Handy–Bessis bounds for the double well 2x¹² − 4x²

A particle on the whole line has H = ½p² + V, with V = 2x¹² − 4x² and ħ = m = 1. V has local minima of −2.68 at x ≈ ±0.896; a local maximum of 0 at x = 0. Bound the lowest level, E₀.

Bounds, including derived ones, are rounded outwards (lower ones down, upper ones up). Widths come from the printed numbers.

The lowest state has no node, so μₜ = ∫xᵗψ dx are the moments of a positive measure. For a test function h, (H − E)h = R with
  R = −0.5h″ + (2x¹² − 4x² − E)h.
At E = E₀, ∫Rψ dx = 0. Taking h = xᵗ for even t gives
  2μₜ₊₁₂ − 4μₜ₊₂ − Eμₜ − 0.5t(t − 1)μₜ₋₂ = 0
With μ₀ = 1, in terms of E, μ₂, μ₄, μ₆, μ₈ and μ₁₀,
  μ₁₂ = 0.5E + 2μ₂
  μ₁₄ = 0.5 + 0.5Eμ₂ + 2μ₄
  μ₁₆ = 3μ₂ + 0.5Eμ₄ + 2μ₆
  μ₁₈ = 7.5μ₄ + 0.5Eμ₆ + 2μ₈
  μ₂₀ = 14μ₆ + 0.5Eμ₈ + 2μ₁₀

Their Hankel matrix must be positive. For instance,
  μ₈μ₁₂ − μ₁₀² = 0.5Eμ₈ − μ₁₀² + 2μ₂μ₈ ≥ 0
  μ₁₀μ₁₄ − μ₁₂² = −0.25E² + 0.5μ₁₀ − 2Eμ₂ + 0.5Eμ₁₀μ₂ + 2μ₁₀μ₄ − 4μ₂² ≥ 0
Where that fails, some h has R > 0, which the integral above forbids at E₀. At E = −0.6,
  h = x⁶ − 3.4x⁴ + 1.4x² + 3
  h″ = 30x⁴ − 40.8x² + 2.8
  R = 2x¹⁸ − 6.8x¹⁶ + 2.8x¹⁴ + 6x¹² − 4x⁸ + 14.2x⁶ − 22.64x⁴ + 9.24x² + 0.4
R is positive, with minimum 0.22 at x ≈ ±0.884. As h > 0 too, the local energy E + R/h exceeds E, and E₀ > −0.6 (Barta).
At E = 1.4,
  h = x⁶ − 10x⁴ + 40x² − 35
  h″ = 30x⁴ − 120x² + 80
  R = 2x¹⁸ − 20x¹⁶ + 80x¹⁴ − 70x¹² − 4x⁸ + 38.6x⁶ − 161x⁴ + 144x² + 9
R is positive, with minimum 9.0 at x = 0. Here h changes sign at x ≈ ±1.09. Kept only where h < 0, so that hR < 0, the test function is a trial state of energy below E, so E₀ < 1.4.
The table has the best bounds found as more moments are used, each with an exactly checked h. Diagonalization guides the search for E. The interval's width is relative to the first excitation energy, E₁ − E₀ ≈ 1.51.

moments up to | largest parity block | E₀ | width | seconds
x¹² | 4 | ≥ −2.68 | — | 0.02
x¹⁴ | 4 | ≥ −2.68 | — | 0.02
x¹⁶ | 5 | ≥ −2.38 | — | 0.02
x²⁰ | 6 | [−0.30, 0.20] | 0.33 | 0.02
x²⁴ | 7 | [−0.24, −0.105] | 0.089 | 0.03
x²⁸ | 8 | [−0.144, −0.111] | 0.022 | 0.04
x³² | 9 | [−0.143, −0.1356] | 0.0049 | 0.04
x⁴⁰ | 11 | [−0.13712, −0.136823] | 2.0×10⁻⁴ | 0.07

Any positive factor may multiply both the measure and the test function, which changes the recursion. With moments up to x²⁴, and factors scaled to the diagonalized state's size:

factor | E₀ | width
exp(−0.3x²) | [−0.25, −0.110] | 0.093
exp(−x²) | [−0.21, −0.07] | 0.093
exp(−2x²) | [−0.172, 0.02] | 0.13
exp(−0.3x⁴) | [−0.179, −0.108] | 0.047
exp(−0.7x⁴) | [−0.145, −0.096] | 0.032
exp(−2x⁴) | [−0.145, −0.03] | 0.076

With the factor exp(−0.7x⁴),
  R = −0.5h″ + 2.8x³h′ + (2x¹² − 3.92x⁶ + 0.2x² − E)h
  2μₜ₊₁₂ − 3.92μₜ₊₆ + 0.2(14t + 1)μₜ₊₂ − Eμₜ − 0.5t(t − 1)μₜ₋₂ = 0
At E = −0.2,
  h = x¹⁰ − 4x⁸ + 3x⁶ − 0.36x⁴ + 2x² + 10.1
  h′ = 10x⁹ − 32x⁷ + 18x⁵ − 1.44x³ + 4x
  h″ = 90x⁸ − 224x⁶ + 90x⁴ − 4.32x² + 4
  R = 2x²² − 8x²⁰ + 6x¹⁸ − 4.64x¹⁶ + 19.68x¹⁴ + 36.64x¹² − 88.7888x¹⁰ − 2.64x⁸ + 68.904x⁶ − 33.472x⁴ + 4.58x² + 0.02
R is positive, with minimum 0.020 at x = 0. Also h > 0, so E₀ > −0.2.
At E = 0.5,
  h = x⁴ + 20x² − 45
  h′ = 4x³ + 40x
  h″ = 12x² + 40
  R = 2x¹⁶ + 40x¹⁴ − 90x¹² − 3.92x¹⁰ − 78.4x⁸ + 187.8x⁶ + 115.5x⁴ − 25x² + 2.5
R is positive, with minimum 1.3 at x ≈ ±0.299. Here h changes sign at x ≈ ±1.43, so E₀ < 0.5.

moments up to | E₀ with this factor | width | seconds
x¹² | ≥ −1.73 | — | 0.02
x¹⁴ | [−0.47, 0.48] | 0.63 | 0.02
x¹⁶ | [−0.45, 0.30] | 0.50 | 0.02
x²⁰ | [−0.34, −0.07] | 0.18 | 0.02
x²⁴ | [−0.145, −0.096] | 0.032 | 0.03
x²⁸ | [−0.145, −0.1348] | 0.0068 | 0.04
x³² | [−0.1376, −0.1359] | 0.0011 | 0.05
x⁴⁰ | [−0.136913, −0.136858] | 3.6×10⁻⁵ | 0.08

Perturbation theory about the oscillator 8x², whose lowest state is exp(−2x²), multiplies that state by 1 + h₁ + h₂ + …, with
  h₁ = (2793195x² − 207900x⁴ − 221760x⁶ − 190080x⁸ − 135168x¹⁰ − 81920x¹²)/1966080
Its partial sums, of the terms as rounded, compare with the best bounds on E₀ as follows.

order | energy term | sum | (sum − nearer bound)/(E₁ − E₀)
0 and 1 | ≈ 0.579 | 0.579 | 0.47
2 | ≈ −1.019 | −0.440 | −0.20
3 | ≈ 98.117 | 97.677 | 65

Let E* be the lowest level for odd states. With test functions x exp(−0.7x⁴) h,
  R = −0.5h″ + (2.8x³ − x⁻¹)h′ + (2x¹² − 3.92x⁶ + 3x² − E)h
  2μₜ₊₁₂ − 3.92μₜ₊₆ + 0.2(14t + 15)μₜ₊₂ − Eμₜ − 0.5t(t + 1)μₜ₋₂ = 0
  μ₁₂ = 0.5E − 1.5μ₂ + 1.96μ₆
  μ₁₄ = 1.5 + 0.5Eμ₂ − 4.3μ₄ + 1.96μ₈
  μ₁₆ = 5μ₂ + 0.5Eμ₄ − 7.1μ₆ + 1.96μ₁₀
At E = 1.31,
  h = x¹⁰ − 3x⁸ + 4.2x⁴ − 6.3x² + 14
  h′ = 10x⁹ − 24x⁷ + 16.8x³ − 12.6x
  h″ = 90x⁸ − 168x⁶ + 50.4x² − 12.6
  R = 2x²² − 6x²⁰ + 4.48x¹⁶ − 0.84x¹⁴ + 59x¹² − 93.974x¹⁰ − 26.374x⁸ + 112.76x⁶ − 59.682x⁴ + 8.253x² + 0.56
R is positive, with minimum 0.11 at x ≈ ±1.03. Also h > 0, so E* > 1.31.
At E = 2.3,
  h = x⁴ + 20x² − 44
  h′ = 4x³ + 40x
  h″ = 12x² + 40
  R = 2x¹⁶ + 40x¹⁴ − 88x¹² − 3.92x¹⁰ − 78.4x⁸ + 186.68x⁶ + 169.7x⁴ − 188x² + 41.2
R is positive, with minimum 2.6 at x ≈ ±0.615. Here h changes sign at x ≈ ±1.41, so E* < 2.3.
Moments up to x⁴⁰ put E* in [1.375971, 1.376042], and E* − E₀ in [1.512829, 1.512955].